Anticommutation bounds for Ising bonds with mixed axes on a 10-site fragment of the body-centred cubic lattice

With Pauli matrices X, Y, Z on 10 sites, H is the sum of
−XᵢXⱼ on i–j = 1–6, 2–5, 5–10, 6–9
−2ZᵢZⱼ on i–j = 1–4, 2–7, 3–7, 4–8, 4–9, 7–10
−YᵢYⱼ on i–j = 1–7, 2–4, 4–10, 7–9
Bound its lowest eigenvalue E₀.

Bounds, including those on the stars' eigenvalues, are rounded outwards (lower ones down, upper ones up). Percentages come from the printed bounds.

The 14 terms alone give E₀ ≥ −8×1 − 6×2 = −20. If strings P anticommute in pairs, (Σ cP)² = Σ c². Split H into such groups, and add up their minima:
  −X₁X₆ − 2Z₁Z₄ − Y₁Y₇ ≥ −√6
  −X₂X₅ − 2Z₂Z₇ − Y₂Y₄ ≥ −√6
  −X₅X₁₀ − 2Z₇Z₁₀ − Y₄Y₁₀ ≥ −√6
  −X₆X₉ − 2Z₄Z₉ − Y₇Y₉ ≥ −√6
  −2Z₃Z₇ ≥ −2
  −2Z₄Z₈ ≥ −2
So E₀ ≥ −4×√6 − 2×2 ≥ −13.798.

Halving some terms between two groups does better:
  −X₁X₆ − 2Z₁Z₄ − 0.5Y₁Y₇ ≥ −√5.25
  −X₂X₅ − 2Z₂Z₇ − Y₂Y₄ ≥ −√6
  −X₅X₁₀ − 2Z₇Z₁₀ − 0.5Y₄Y₁₀ ≥ −√5.25
  −X₆X₉ − 2Z₄Z₉ − Y₇Y₉ ≥ −√6
  −2Z₃Z₇ − 0.5Y₁Y₇ ≥ −√4.25
  −2Z₄Z₈ − 0.5Y₄Y₁₀ ≥ −√4.25
So E₀ ≥ −2×√5.25 − 2×√6 − 2×√4.25 ≥ −13.605.

Or split H into stars, each with half of each of one site's bonds. Their lowest eigenvalues are at least −1.225 for {1,2,9,10}, −1 for {3,5,6,8} and −3.163 for {4,7}, so E₀ ≥ −15.226.

From above, take a stabilizer state with Z₁Z₄ = Z₂Z₇ = Z₃Z₇ = Z₄Z₈ = Z₄Z₉ = Z₇Z₁₀ = +1. The other 8 terms average 0, as each anticommutes with one of these (X₁X₆ with Z₁Z₄, X₂X₅ with Z₂Z₇, X₅X₁₀ with Z₇Z₁₀, X₆X₉ with Z₄Z₉, Y₁Y₇ with Z₁Z₄, Y₂Y₄ with Z₁Z₄, Y₄Y₁₀ with Z₁Z₄, Y₇Y₉ with Z₂Z₇). So E₀ ≤ −6×2 = −12.

Diagonalization certifies −13.21282 ≤ E₀ ≤ −13.21281. Relative to that upper bound, the groups are 3.0% off, the stars 15% and the stabilizer state 9.2%. A moment bound minimizes ⟨H⟩ requiring only ⟨O†O⟩ ≥ 0, for O in the span of 1 and:
  the 30 single Paulis (8 moments after symmetry): no gain over −20
  the 14 terms, knowing only which anticommute (Lovász): E₀ ≥ −13.549, 2.5% off
  the terms, with their true products (21 moments): E₀ ≥ −13.549, 2.5% off
  + all strings on a site or bond (28 moments): E₀ ≥ −13.341, 0.97% off
  + products of touching terms (76 moments, 0.1 s): E₀ ≥ −13.2177, 0.037% off
  + products of any two terms (145 moments, 0.5 s): E₀ ≥ −13.21287, <0.001% off

Uncertified means of each type of term:
term | Lovász | last relaxation | a ground state
XX | 0.427 | 0.453 | 0.453
ZZ | 0.888 | 0.905 | 0.905
YY | 0.295 | 0.136 | 0.136